Two electrons in an oblate quantum dot

Two electrons in a trap with frequencies 1, 1 and 2 have the relative Hamiltonian H = p² + ¼[x² + y² + 4z²] + λ/r on ℝ³, in oscillator units, with λ = 14. E₁ ≤ E₂ ≤ … are its singlet levels that are even in z, with angular momentum 0 about that axis.

Bounds, including ρ, are rounded outwards (lower ones down, upper ones up). Gaps come from the printed numbers.

At λ = 0, the levels 2(i + ½) + (j + 1), with i even and j = 0, 2, …, begin with 2 at (0, 0), 4 at (0, 2), 6 at (0, 4), 6 at (2, 0), 8 at (0, 6), 8 at (2, 2), 10 at (0, 8), 10 at (2, 4), 10 at (4, 0) and 12 at (0, 10). The tangent 14/r ≥ 21/3.09 − 7r²/3.09³ takes 0.9490 off each squared trap frequency, leaving modes 1.7467 and 0.2258. So E₁ ≥ 7.895 from 6.7961 + 0.5 × 1.7467 + 1 × 0.2258 and E₂ ≥ 8.346 from 6.7961 + 0.5 × 1.7467 + 3 × 0.2258.

Trial functions are rᵏ Y(l, m = 0) exp(−0.35r²), with θ the angle from the z axis and |l| ≤ k ≤ D. H sends rᵏ to [l(l + 1) − k(k + 1)]rᵏ⁻² + λrᵏ⁻¹ + (1.4k + 2.1)rᵏ + (−0.24 + 0.75 cos²θ)rᵏ⁺², and between l = 0, 2 and 4, cos²θ has diagonal 1/3, 11/21, 39/77 and couplings √(4/45) and √(16/245).

Levels rise with λ, and if Eₙ₊₁ ≥ ρ, a state with mean η < ρ and variance σ² proves Eₙ ≥ η − σ²/(ρ − η). So start from E₁₀ ≥ 12, and raise λ while the Ritz value of E₉ (D = 28) stays under that.
λ | Ritz values just below η | η − σ²/(ρ − η) | from here on
3.75 | 9.44, 9.91, 11.26, 11.58 | 11.95003 − (2.74×10⁻⁹)/(12 − 11.95003) | E₉ ≥ 11.95
4.5 | 8.54, 9.72, 10.26, 11.51 | 11.8859 − (3.1×10⁻⁹)/(11.95 − 11.8859) | E₈ ≥ 11.885
5.5 | 8.48, 9.00, 10.09, 10.71 | 11.8406 − (4.9×10⁻¹⁰)/(11.885 − 11.8406) | E₇ ≥ 11.84
8 | 8.08, 9.52, 10.05, 11.01 | 11.7491 − (1.0×10⁻⁹)/(11.84 − 11.7491) | E₆ ≥ 11.749
10 | 7.22, 8.87, 10.32, 10.81 | 11.7259 − (1.8×10⁻¹⁰)/(11.749 − 11.7259) | E₅ ≥ 11.725
12.5 | 8.11, 9.78, 11.25 | 11.6904 − (1.4×10⁻¹⁰)/(11.725 − 11.6904) | E₄ ≥ 11.69
13.5 | 8.45, 10.13 | 11.6083 − (7.2×10⁻¹¹)/(11.69 − 11.6083) | E₃ ≥ 11.608

At λ = 14, take ρ = 11.608. On the lowest two Ritz vectors, each negative eigenvalue μ of H − ρ against (H − ρ)² gives one of Lehmann's lower bounds ρ + 1/μ, from E₂ down. E₁'s gap is relative to its Coulomb shift 6.62.
D | functions | E₂ | E₁ | σ² for E₁ | gap | time
4 | 9 | [8.80, 11.37] | [−18.51, 8.82] | 1.3 | 413% | 8 ms
6 | 16 | [8.94, 10.57] | [8.14, 8.65] | 0.25 | 7.7% | 10 ms
8 | 25 | [9.94, 10.35] | [8.606, 8.621] | 0.033 | 0.23% | 20 ms
12 | 49 | [10.2882, 10.2952] | [8.617158, 8.617241] | 0.00025 | 0.0013% | 30 ms
16 | 81 | [10.294445, 10.294498] | [8.61722443, 8.61722482] | 1.1×10⁻⁶ | 5.9×10⁻⁶% | 50 ms
24 | 169 | [10.294494131, 10.294494133] | [8.617224754, 8.617224755] | 1.1×10⁻¹¹ | 1.5×10⁻⁸% | 0.12 s
Neither 4 nor 8.346 could have served as Temple's ρ for E₁. E₁'s trial state has weights 0.6058, 0.3210, 0.0642, 0.0081, 0.0008 in l = 0, 2, 4, 6, 8, and under 0.0001 in each other l.